Certifying the spin gap of a C₁₀H₁₀ hydrocarbon with one square in the Hubbard model

The molecule is C₁₀H₁₀, with the SMILES C=CC=C1C=C(C=C)C1=C. Its 10 carbons, numbered in that order, have one π orbital each, and the 10 bonds are 1–2–…–8, 9–10, 4–9 and 6–9. The Hamiltonian is H = −t Σ hᵢⱼ + U Σ nᵢ↑nᵢ↓, where hᵢⱼ = Σσ (c†ᵢσ cⱼσ + h.c.) hops along a bond. Here t = 1 and U = 1, so energies are in units of t.

For 10 π electrons in this finite lattice model, E(S) is the lowest energy with total spin S. Which spin lies lowest, and by how much?

Bounds are rounded outwards (lower ones down, upper ones up). Gaps and percentages come from the rounded numbers.

The Hückel levels are ±2.381, ±1.555, ±1.150, ±0.686 and ±0.342, so 10 free electrons close a shell below a gap of 0.684. Atom by atom, the frontier orbitals are (0.45, 0.15, −0.40, −0.29, 0.34, 0.41, −0.16, −0.46, −0.05, −0.13) at −0.342 and (0.45, −0.15, −0.40, 0.29, 0.34, −0.41, −0.16, 0.46, −0.05, 0.13) at 0.342. Atoms 1, 3, 5, 7 and 9 form one sublattice, against five in the other, so Lieb's theorem gives S = 0, but not the size of the gap. The table has the first four of the six possible spins.

S | multiplets | free electrons | E(S) ≤ (Lanczos vector)
0 | 19,404 | −12.23 | −9.953
1 | 29,700 | −11.54 | −9.401
2 | 12,375 | −10.17 | −8.335
3 | 1,925 | −7.87 | −6.471

The trial states suggest Δ = E(1) − E(0) ≈ 0.552, but a positive lower bound on Δ needs a lower bound on E(1) above −9.953. We minimize ⟨H⟩ over moments for which ⟨A†B⟩ is a positive semidefinite matrix, and verify the dual solution in interval arithmetic. The sector enters as ⟨A†Z⟩ = 0 for Z = Σnᵢ − 10 and the total Sᶻ − S and S⁺, which annihilate a multiplet's top state. Moments are averaged over particle–hole conjugation. Rung 0 draws A and B from 1, cᵢσ, nᵢ, nᵢ↑nᵢ↓, cᵢ↑cᵢ↓ and the spins Sᵢ, and each later rung adds a family, all together with adjoints, spin-rotated images and i ↔ j.

rung | added | moments | seconds | E(0) ≥ | E(1) ≥ | Δ ≥ | Δ ≤
0 | – | 215 and 380 | 0.2 | −12.230 | −11.545 | −1.592 | 2.829
1 | nᵢ↓cᵢ↑ on the 10 atoms | 280 and 515 | 0.2 | −10.101 | −9.597 | 0.356 | 0.700
2 | Sᶻᵢcⱼ↑ + S⁻ᵢcⱼ↓ on the 10 bonds | 517 and 1028 | 1.1 | −10.019 | −9.487 | 0.466 | 0.618
3 | Sᶻᵢcₖ↑ + S⁻ᵢcₖ↓ on the 11 pairs i, k two bonds apart | 964 and 1968 | 5.8 | −9.984 | −9.463 | 0.490 | 0.583
4 | nᵢcⱼ↑ on the 10 bonds | 1451 and 3012 | 19 | −9.980 | −9.448 | 0.505 | 0.579
5 | c†ⱼ↓cᵢ↑cᵢ↓ on the 10 bonds | 2066 and 4310 | 40 | −9.967 | −9.430 | 0.523 | 0.566

Rung 1 is the first to prove Δ > 0, and the last bracket is 7.8% as wide as the expected gap. For the other spins, rung 1 without the condition on S⁺ gives E(S) ≥ −8.469 for all S ≥ 2. So the ground state is a singlet, and these bounds put every other spin at least 0.523 higher. The differences of each rung's two lower bounds, 0.504, 0.532, 0.521, 0.532 and 0.537 from rung 1 on, are only estimates. At rung 3, a rotation-invariant mixture with only ⟨S²⟩ ≥ 2 has 964 moments and gives E(1) ≥ −9.983, a loss of 0.520. Keeping Sᶻ = 1 but dropping the condition on S⁺ gives −9.464, a loss of 0.001.

Some uncertified moments at rung 5, beside the trial states', are:

moment | S = 0, optimum | S = 0, trial | S = 1, optimum | S = 1, trial
⟨Sᶻ₁⟩ | 0.000 | 0.000 | 0.223 | 0.233
⟨Sᶻ₂⟩ | 0.000 | 0.000 | −0.003 | −0.007
⟨Sᶻ₃⟩ | 0.000 | 0.000 | 0.163 | 0.173
⟨Sᶻ₄⟩ | 0.000 | 0.000 | 0.076 | 0.077
⟨Sᶻ₅⟩ | 0.000 | 0.000 | 0.118 | 0.109
⟨Sᶻ₆⟩ | 0.000 | 0.000 | 0.167 | 0.175
⟨Sᶻ₇⟩ | 0.000 | 0.000 | −0.004 | −0.007
⟨Sᶻ₈⟩ | 0.000 | 0.000 | 0.232 | 0.240
⟨h₁₂⟩ | 1.675 | 1.683 | 1.394 | 1.391
⟨h₂₃⟩ | 0.988 | 0.980 | 1.242 | 1.254
⟨h₃₄⟩ | 1.438 | 1.447 | 0.987 | 0.958
⟨h₄₅⟩ | 0.907 | 0.902 | 1.262 | 1.307
⟨h₄₉⟩ | 0.650 | 0.645 | 0.645 | 0.627
⟨h₅₆⟩ | 1.317 | 1.331 | 0.796 | 0.786
⟨h₆₇⟩ | 0.934 | 0.923 | 1.199 | 1.209
⟨h₆₉⟩ | 0.688 | 0.686 | 0.736 | 0.715
electrons per orbital at −0.686 | 1.963 | 1.966 | 1.924 | 1.957
electrons per orbital at −0.342 | 1.932 | 1.949 | 1.047 | 1.013
electrons per orbital at 0.342 | 0.068 | 0.051 | 0.953 | 0.987
electrons per orbital at 0.686 | 0.037 | 0.034 | 0.076 | 0.043

For other values of U the first rungs give these lower bounds on Δ.

U | E(0) ≤ | E(1) ≤ | difference | rung 1 | rung 2 | rung 3
2 | −8.116 | −7.666 | 0.450 | −0.033 | 0.247 | 0.297
4 | −5.593 | −5.293 | 0.300 | −0.512 | −0.036 | 0.071
8 | −3.235 | −3.079 | 0.156 | −0.642 | −0.166 | −0.009
16 | −1.699 | −1.624 | 0.075 | −0.445 | −0.126 | −0.001